Classical Heisenberg spins on the Shastry–Sutherland lattice, with J₁, J₂, J₃ and J₅

The infinite Shastry–Sutherland lattice has sites (1,−2), (−2,−1), (2,1), (−1,2), repeated with periods (6,0) and (0,6), with metric R² = x² + y². Each site has a classical unit vector S in three dimensions, and H = Σ J Sᵢ·Sⱼ, counting each pair once, with couplings labelled by symmetry class.

class | R² | example | pairs per site
1 | 8 | (4,−1) to (2,1) | 1/2
2 | 10 | (2,1) to (−1,2) | 2
3 | 20 | (−2,−1) to (2,1) | 1
5 | 34 | (1,−2) to (−4,1) | 2

Bound the ground-state energy per site, E₀, for (J₁, J₂, J₃, J₅) = (4, 1, −4, 1), (12, 9, −1, 3), (−20, −3, 4, 1) and (−5, 1, 2, 1).

Decimal bounds are rounded outwards (lower ones down, upper ones up). Gaps come from the printed bounds.

The Luttinger–Tisza method relaxes |S| = 1 on every site to ⟨|S|²⟩ = 1 on average. The energy is then a quadratic form in Fourier modes, so E₀ ≥ min λ(k), where λ is the lowest eigenvalue of Λ = ½ Σ J e^(ik·r), summed over the separations r from one sublattice to another. Here k·r = ux + vy, and the sublattices are those of (2,1), (1,−2), (−1,2) and (−2,−1). The nonzero upper entries are
Λ₁₂ = Λ₃₄ = (1/2)J₂(e^(i(−u+3v)) + e^(i(−u−3v))) + (1/2)J₅(e^(i(5u+3v)) + e^(i(5u−3v)))
Λ₁₃ = Λ₂₄ = (1/2)J₂(e^(i(3u+v)) + e^(i(−3u+v))) + (1/2)J₅(e^(i(3u−5v)) + e^(i(−3u−5v)))
Λ₁₄ = (1/2)J₁ e^(i(2u−2v)) + (1/2)J₃(e^(i(2u+4v)) + e^(i(−4u−2v)))
Λ₂₃ = (1/2)J₁ e^(i(−2u−2v)) + (1/2)J₃(e^(i(4u−2v)) + e^(i(−2u+4v)))

Symmetric points of the zone, with some exact eigenvalues, are:
k₁ = (0°, 0°): (J₁ − 4J₂ + 2J₃ − 4J₅)/2, (−J₁ − 2J₃)/2 (×2), (J₁ + 4J₂ + 2J₃ + 4J₅)/2
k₂ = (30°, 0°)
k₃ = (30°, 30°): (J₁ − 2J₃)/2 (×2), (2J₃ − J₁)/2 (×2)

For (4, 1, −4, 1), in terms of each class's mean C = ⟨Sᵢ·Sⱼ⟩, the energy per site is E = 2C₁ + 2C₂ − 4C₃ + 2C₅ ≥ −10. A squared sum of the spins a, b, c, … of a cluster is never negative, and averaging it over the cluster's symmetry images constrains these means. Brackets give the classes of its pairs. Elaborate squares can do better than simple ones, but are listed only where they match the best bound from λ.
On the 4-site cluster a (4,−1), b (2,1), c (−1,2), d (1,4) [ab, cd in class 1; bc, bd in 2; ac, ad in 5], ⟨|a + b + c + d|²⟩ = 4 + 4C₁ + 4C₂ + 4C₅, so L₁ = 1 + C₁ + C₂ + C₅ ≥ 0. So E + 6 = 2L₁ + 4(1 − C₃) ≥ 0.
In floating point, λ = −6, −2, −6 at the symmetric points. The least found is −6, at k₁ and k₃.
Collinear spins at azimuth k·r + φ on the site at r (one φ for each sublattice), with k = (60°, 0°), φ = (0°, −120°, 0°, −120°), all at polar angle 90° (as whenever none is given), have C = (1, −1, 1, −1) and E = −6. So E₀ = −6. Relative to the size of the upper bound, the gaps were 67% (bonds) and 0 (squares). The lower bound used only ⟨|S|²⟩ = 1, so it holds for every mode. The uniform mode has eigenvalue 2, so at magnetization M, E ≥ −6 + 8M², and a field h ≥ 16, which adds −hM, saturates the spins.

For (12, 9, −1, 3), E = 6C₁ + 18C₂ − C₃ + 6C₅ ≥ −31. Better, E + 19 = 6L₁ + 12(1 + C₂) + (1 − C₃) ≥ 0.
Here λ = −19, −8.4853, −7 at the symmetric points. The least found is −19, at k₁.
Collinear spins with k = (0°, 0°), φ = (0°, 180°, 180°, 0°) have C = (1, −1, 1, −1) and E = −19. So E₀ = −19. The gaps were 63% (bonds) and 0 (squares).

For (−20, −3, 4, 1), E = −10C₁ − 6C₂ + 4C₃ + 2C₅ ≥ −22.
On the square a (1,−2), b (−2,−1), c (2,1), d (−1,2) [ab, ac, bd, cd in 2; ad, bc in 3], ⟨|b + c − a − d|²⟩ = 4 − 8C₂ + 4C₃, so L₂ = 1 − 2C₂ + C₃ ≥ 0.
On a (1,−2), b (4,−1), c (2,1), d (−1,2) [bc in 1; ab, ac, cd in 2; ad in 3; bd in 5], ⟨|a + b − c + d|²⟩ = 4 − 2C₁ − 2C₂ + 2C₃ + 2C₅, so L₃ = 2 − C₁ − C₂ + C₃ + C₅ ≥ 0. So E + 14 = 2L₂ + 2L₃ + 8(1 − C₁) ≥ 0.
Here λ = −10, −10.7703, −14 at the symmetric points. The least found is −14, at k₃.
Coplanar spins with k = (30°, 30°), φ = (0°, 180°, −60°, 0°) have C = (1, 0, −1, 0) and E = −14. So E₀ = −14. The gaps were 57% (bonds) and 0 (squares).

For (−5, 1, 2, 1), E = −(5/2)C₁ + 2C₂ + 2C₃ + 2C₅ ≥ −17/2.
On the sites of L₂, ⟨|a + b + c + d|²⟩ = 4 + 8C₂ + 4C₃, so L₄ = 1 + 2C₂ + C₃ ≥ 0.
On the sites of L₃, L₅ = ⟨|a + 2b − c + d|²⟩ = 7 − 4C₁ + 2C₃ + 4C₅ ≥ 0. So E + 5 = L₄ + (1/2)L₅ + (1/2)(1 − C₁) ≥ 0.
Here λ = −9/2, −5/2, −9/2 at the symmetric points. The least found is −4.7967, at k = (13.9°, 13.9°). A grid of N steps along each reciprocal period misses at most B(2π/N)²/8, where B sums bounds on Λ's second derivatives in those phases. With B = 37/9, the grids N = 8, 64, 8192 (refined only where needed, in interval arithmetic) have the least λ = −4.7930, −4.7966, −4.79669, and so prove E₀ ≥ −5.11, −4.8016, −4.7967. The eigenvector there would need |S|² = (0.84, 1.16, 1.16, 0.84) on the sublattices.
Coplanar spins with k = (−13.7°, 13.7°), φ = (0°, −137.4°, −137.4°, 85.2°) have C = (0.93126, −0.41811, −0.12429, −0.67787) and E ≤ −4.7686. Noncoplanar spins, optimized in the 32-site cell with periods (12,12), (12,−12) (directions not listed), have C = (0.9302, −0.3543, −0.2603, −0.6079) and E ≤ −4.7705. So −4.7967 ≤ E₀ ≤ −4.7705. The gaps were 78% (bonds), 4.8% (squares) and 0.55% (Luttinger–Tisza).